Three charged spinless bosons on a sphere around a monopole

Three charged spinless bosons move on a continuous sphere of radius R = 5 bohr, pierced evenly by five flux quanta (all Landau levels, no Zeeman term). In units of R and ħ²/mR², and with kinetic momenta π, H = Σ½πᵢ² + ΣV over three pairs, with V = 5/r along the chord r. E is the lowest level with L = 5/2.

Bounds are rounded outwards (lower ones down, upper ones up). Gaps come from the printed numbers.

Shells l = 5/2, 7/2, 9/2, 11/2, … have energies 1.25, 4.75, 9.25, 14.75, … This symmetry first occurs in the configuration (5/2)³, and has 1, 3, 3, 2, 1, 5, 2, … multiplets at kinetic energies 3.75, 7.25, 10.75, 11.75, 14.25, 15.25, 17.25, … So r ≤ 2 gives E ≥ 3.75 + 3 × 2.5 = 11.25.

In Legendre polynomials 1/r = ΣPₖ and r = 4/3 − (4/5)P₁ − (4/21)P₂ − (4/45)P₃ − (4/77)P₄ − … By exchange symmetry and angular momentum J, that state and the first of some other symmetries have these numbers of pairs.
pair | J | ⟨1/r⟩ = ⟨P₀⟩ + ⟨P₁⟩ + … | ⟨r⟩ | L = 5/2 | L = 3/2 | L = 7/2 | L = 9/2
(5/2)², symmetric | 1 | 1 − 31/49 + 23/98 − 11/294 − 1/294 + … = 130/231 | 1800/1001 | 66/35 | 3/5 | 9/7 | 0
(5/2)², symmetric | 3 | 1 − 11/49 − 29/196 + 79/1764 + 19/1764 + … = 1105/1617 | 1.5366 | 11/90 | 12/5 | 2/3 | 13/6
(5/2)², symmetric | 5 | 1 + 25/49 + 25/196 + 25/1764 + 1/1764 + … = 4199/2541 | 0.89959 | 125/126 | 0 | 22/21 | 5/6
For L = 5/2, first order is 3.75 + 5 × (1.0612 + 0.0835 + 1.6394), so E ≤ 17.671. Bazley's V ≥ Π(ΠV⁻¹Π)⁻¹Π, with Π projecting on this configuration, puts 1/⟨r⟩ for ⟨1/r⟩, giving 3.75 + 5 × (1.0487 + 0.0795 + 1.1028) ≈ 14.905, but the untouched levels start at 7.25, so only that much is proved.

Projecting V + c on all products under a kinetic cut leaves the others above cut − 3c. For example 1/(V + 11.1) ≈ 0.0650 − 0.0139P₁ − 0.00910P₂ − 0.00644P₃ − … Against Rayleigh–Ritz there, relative to the Coulomb shift 11.1:
cut | multiplets | c | lower | upper | gap | time
10.75 | 4 | 0 | 10.750 | 14.953 | 38% | 20 ms
15.25 | 10 | 0.1 | 14.779 | 14.841 | 0.56% | 30 ms
23.25 | 27 | 2.8 | 14.795 | 14.818 | 0.21% | 90 ms
33.25 | 59 | 6.1 | 14.799 | 14.813 | 0.13% | 0.38 s
48.25 | 122 | 11.1 | 14.8012 | 14.8108 | 0.086% | 8.3 s (with set-up for all rows)
At the last cut c = 0 would give 14.7984. Altogether 14.8012 ≤ E ≤ 14.8108. In the trial state's main configurations, the projected (and trial) state has weight 0.729 (0.721) in (5/2)³, 0.256 (0.263) in (5/2)²(7/2), 0.012 (0.013) in (5/2)(7/2)², 0.001 (0.001) in (5/2)(7/2)(9/2) and 0.001 (0.001) in (5/2)²(9/2), and its pairs average P₁ ≈ −0.332 (−0.333), P₂ ≈ −0.004 (−0.006) and P₃ ≈ 0.015 (0.016).

The same method encloses those other symmetries' lowest levels.
symmetry | first in | first order | lowest level | against E
L = 3/2 | (5/2)³ | 3.75 + 5 × (0.3377 + 1.6401) ≈ 13.639 | [13.48019, 13.48096] | 1.32024 to 1.33061 below
L = 7/2 | (5/2)³ | 3.75 + 5 × (0.7236 + 0.4556 + 1.7312) ≈ 18.302 | [15.293, 15.309] | 0.4822 to 0.5078 above
L = 9/2 | (5/2)³ | 3.75 + 5 × (1.4806 + 1.3771) ≈ 18.039 | [15.2452, 15.2536] | 0.4344 to 0.4524 above